Nucleation of superconductivity at a surface in a reversing magnetic field

The linearized Ginzburg–Landau operator H = −∂²/∂x² + (−i∂/∂y − A(x))² + V(x) acts in the continuum half-plane, with ∂ψ/∂x = ½ψ at x = 0. The field B = A′ is 1 for 0 < x < 1, −2 for 1 < x < 2 and 1 for x > 2, and A(0) = 0. V is 0.5 for 0 < x < 1, and otherwise 0. Enclose E, the bottom of the spectrum.

Bounds are rounded outwards (lower ones down, upper ones up), and the least values of G and the parabolas' minima are rounded down. Gaps come from the printed numbers.

Here A = x, −2x + 3 and x − 3 in turn. For ψ = e^(iky)f(x), the potential for f is (A − k)² + V, with lowest level E(k).

From above, take f = 5 + 4x − x² on 0 < x < 5, and 0 elsewhere.
x | ∫f² | ∫f′² | ∫Af² | ∫A²f²
0 to 1 | 226/5 | 28/3 | 259/10 | 642/35
1 to 2 | 376/5 | 4/3 | −43/15 | 2594/105
2 to 5 | 648/5 | 36 | −81/10 | 1863/35
The best k is ⟨A⟩ ≈ 0.0597, with energy 0.1867 + 0.3851 − 0.0036 + 0.1404 (the last from V and the boundary), so E ≤ 0.709.

At k = 0, for any continuous F, expanding ∫(f′ + Ff)² ≥ 0 bounds E(k) by the least of G = F′ − F² + A² + V.
x | F | G | least
0 to 0.25 | −0.5 + 0.28x | 0.53 + 0.28x + 0.9216x² | 0.530
0.25 to 0.5 | −0.47 + 0.16x | 0.4391 + 0.1504x + 0.9744x² | 0.537
0.5 to 0.75 | −0.35 − 0.08x | 0.2975 − 0.056x + 0.9936x² | 0.517
0.75 to 1 | −0.14 − 0.36x | 0.1204 − 0.1008x + 0.8704x² | 0.534
1 to 1.25 | −0.94 + 0.44x | 8.5564 − 11.1728x + 3.8064x² | 0.537
1.25 to 1.5 | −1.14 + 0.6x | 8.3004 − 10.632x + 3.64x² | 0.536
1.5 to 1.75 | −1.08 + 0.56x | 8.3936 − 10.7904x + 3.6864x² | 0.502
1.75 to 2 | −0.59 + 0.28x | 8.9319 − 11.6696x + 3.9216x² | 0.520
2 to 2.25 | 0.05 − 0.04x | 8.9575 − 5.996x + 0.9984x² | 0.520
2.25 to 2.5 | −0.67 + 0.28x | 8.8311 − 5.6248x + 0.9216x² | 0.529
2.5 to 2.75 | −1.17 + 0.48x | 8.1111 − 4.8768x + 0.7696x² | 0.520
2.75 to 3 | −1.5 + 0.6x | 7.35 − 4.2x + 0.64x² | 0.510
3 to 3.25 | −1.74 + 0.68x | 6.6524 − 3.6336x + 0.5376x² | 0.521
3.25 to 3.5 | −1.74 + 0.68x | 6.6524 − 3.6336x + 0.5376x² | 0.512
3.5 to 3.75 | −1.74 + 0.68x | 6.6524 − 3.6336x + 0.5376x² | 0.520
3.75 to 4 | −1.44 + 0.6x | 7.5264 − 4.272x + 0.64x² | 0.506
above 4 | −3.04 + x | 0.7584 + 0.08x | 1.078
The boundary term has the right sign, as F(0) = −0.5 ≥ −0.5, so E(0) ≥ 0.502, against an uncertified estimate of 0.663.

Outside −3.5 ≤ k ≤ 3.5, |A − k| ≥ 2.5 for 0 ≤ x ≤ 2. Any zero of A − k then has 2.5 magnetic lengths of uniform field on each side. Cut out with Neumann ends, that oscillator starts above 0.98|B|, and the potential is higher everywhere else, so E(k) ≥ 0.98. In between, E(k) − k² is a minimum of functions linear in k, so it's concave and lies above its chords. Fine step potentials bound E(k) at each node:
k | E(k) ≥ | parabola below E back to the last node (rounded) | its minimum
−3.5 | 10.250 | – | –
−0.7 | 0.962 | k² + 0.8829k + 1.0900 | 0.962 at −0.7
−0.1 | 0.668 | k² + 0.3100k + 0.6890 | 0.664 at −0.16
0 | 0.662 | k² + 0.0400k + 0.6620 | 0.661 at −0.02
0.07 | 0.665 | k² − 0.0271k + 0.6620 | 0.661 at 0.014
0.3 | 0.711 | k² − 0.1700k + 0.6720 | 0.664 at 0.09
1 | 0.973 | k² − 0.9257k + 0.8987 | 0.684 at 0.46
1.6 | 0.999 | k² − 2.5567k + 2.5297 | 0.895 at 1.28
2.2 | 0.999 | k² − 3.8000k + 4.5190 | 0.909 at 1.90
2.8 | 0.999 | k² − 5.0000k + 7.1590 | 0.909 at 2.50
3.5 | 0.999 | k² − 6.3000k + 10.7990 | 0.876 at 3.15
The weakest stretch, −0.1 to 0, gives E ≥ 0.661.

Finite elements at k = −0.004 give E ≤ 0.66298. Adding nodes where the bound is weakest, with each E(k) bounded to five places:
nodes | weakest k | lower | gap/max abs(B) | seconds
2 | 0.66 | −7.1 | 3.9 | 0.6
4 | −0.22 | −0.6 | 0.63 | 0.9
7 | 2.85 | 0.577 | 0.043 | 1
11 | −0.02 | 0.66231 | 3.4e-4 | 2
13 | −0.01 | 0.66285 | 6.5e-5 | 2
With 13 nodes, the parabolas stay above the unrounded upper bound outside [−0.1, 0.07], so any minimizing k lies there.

At k = −0.004, ⟨x⟩ ≈ 2.21, ⟨(A − k)²⟩ ≈ 0.359 and E″ ≈ 1.1, and the regions hold 0.1335, 0.2835 and 0.5830 of the state (uncertified). The band dips at least 0.337 below the bulk Landau level 1.